Certified correlations of the spin-(1, 1, ½) Heisenberg branched chain

Each cell n ∈ ℤ has spins aₙ, bₙ and cₙ of lengths 1, 1 and ½ (ħ = 1), and

H = Σₙ [aₙ·cₙ + cₙ·aₙ₊₁ + 0.5 aₙ·bₙ].

Bound the mean of O = (aₙ·bₙ)², averaged over n, in every ground state, and then other correlations.

Bounds are rounded outwards (lower ones down, upper ones up). Widths come from the printed bounds.

The spectrum of O runs from 1 to 4. A matrix-product state of bond dimension χ = 48 has energy at most U = −2.091 per cell. A ground state of H is a trial state for H + tΣₙO, so if that operator's energy is at least L(t), then t⟨O⟩ ≥ L(t) − U.

For t = 0.25, that operator is the sum of the translates of

K = a₂·c₂ + 0.15 c₁·a₂ + 0.85 c₂·a₃ + 0.5 a₂·b₂ + 0.25 (a₂·b₂)².

The lowest sectors of K begin at −1.61505 for total spin 0, −1.613 for 1 and −1.510 for 2. So ⟨O⟩ ≥ (−1.616 + 2.091)/0.25 ≥ 1.900.

For t = −0.5, take

K = a₂·c₂ + c₁·a₂ + 0.5 a₂·b₂ − 0.5 (a₂·b₂)².

The sectors of K begin at −3 for total spin 0, −3.673 for 1, −1.366 for 2 and 1 for 3. The lowest is a root of 2λ³ + 12λ² + 19λ + 7. So ⟨O⟩ ≤ (−3.673 + 2.091)/(−0.5) ≤ 3.164.

Averaged over translations, any state's density matrix on the consecutive sites b₁, c₁, a₂, b₂, c₂, a₃, b₃, c₃ (written b₁…c₃) has equal marginals on its first and last five spins. Minimizing the energy over all such matrices, at round values of t picked with hindsight from the optimization below, gives:

t | L(t) | ⟨O⟩
−0.2 | −2.6606 | ≤ 2.848
−0.1 | −2.3741 | ≤ 2.831
−0.05 | −2.2380 | ≤ 2.940
0.05 | −1.9827 | ≥ 2.166
0.1 | −1.8651 | ≥ 2.259
0.2 | −1.6541 | ≥ 2.184

With t optimized for each side, and shown rounded, the interval closes as follows. Each row rests on separate certificates, which are not printed. Widths are fractions of the operator's spectral range.

best cluster tried of each length, by L(0) | L(0) | best t (lower, upper) | ⟨O⟩ | width | time
c₁…c₂ | −2.323 | 0.706, −0.4827 | 1.266 to 3.164 | 63% | 0.07 s
c₁…a₃ | −2.25001 | 0.244, −0.482 | 1.908 to 3.164 | 42% | 0.1 s
b₁…a₃ | −2.159 | 0.207, −0.287 | 1.930 to 3.062 | 38% | 0.2 s
c₁…c₃ | −2.123 | 0.14387, −0.183 | 2.141 to 2.909 | 26% | 0.4 s
b₁…c₃ | −2.108 | 0.1048, −0.1267 | 2.259 to 2.824 | 19% | 1 s

Without any U, b₁…c₃ allows 1 to 4; with U = −1.49999 (χ = 1), 1.007 to 3.852; with U = −2.017 (χ = 2), 1.826 to 3.155; with U = −2.0853 (χ = 4), 2.208 to 2.865.

The same method bounds other means. The last two columns, from the density matrix that gives L(0) and from the trial state, are uncertified.

operator | spectral range | proved on b₁…c₃ | width | at L(0) | trial state
aₙ·cₙ | 1.5 | −0.797 to −0.571 | 15% | −0.692 | −0.680
aₙ·bₙ | 3 | −1.565 to −1.306 | 8.6% | −1.447 | −1.463
(aₙ·bₙ)² | 3 | 2.259 to 2.824 | 19% | 2.555 | 2.603
bₙ·cₙ | 1.5 | 0.371 to 0.478 | 7.1% | 0.436 | 0.438
bₙ·aₙ₊₁ | 3 | −0.981 to −0.552 | 14% | −0.775 | −0.738
aₙ·aₙ₊₁ | 3 | 0.579 to 0.875 | 9.9% | 0.746 | 0.684
bₙ·bₙ₊₁ | 3 | 0.595 to 0.933 | 11% | 0.823 | 0.793
cₙ·cₙ₊₁ | 1 | 0.168 to 0.233 | 6.5% | 0.206 | 0.189
bₙ·cₙ₊₁ | 1.5 | 0.242 to 0.417 | 12% | 0.352 | 0.311

These averages over n have consequences. The spins aₙ and cₙ are entangled for at least some n, as −0.571 < −0.5, the limit for separable states. The spins aₙ and bₙ are entangled for at least some n, as −1.306 < −1.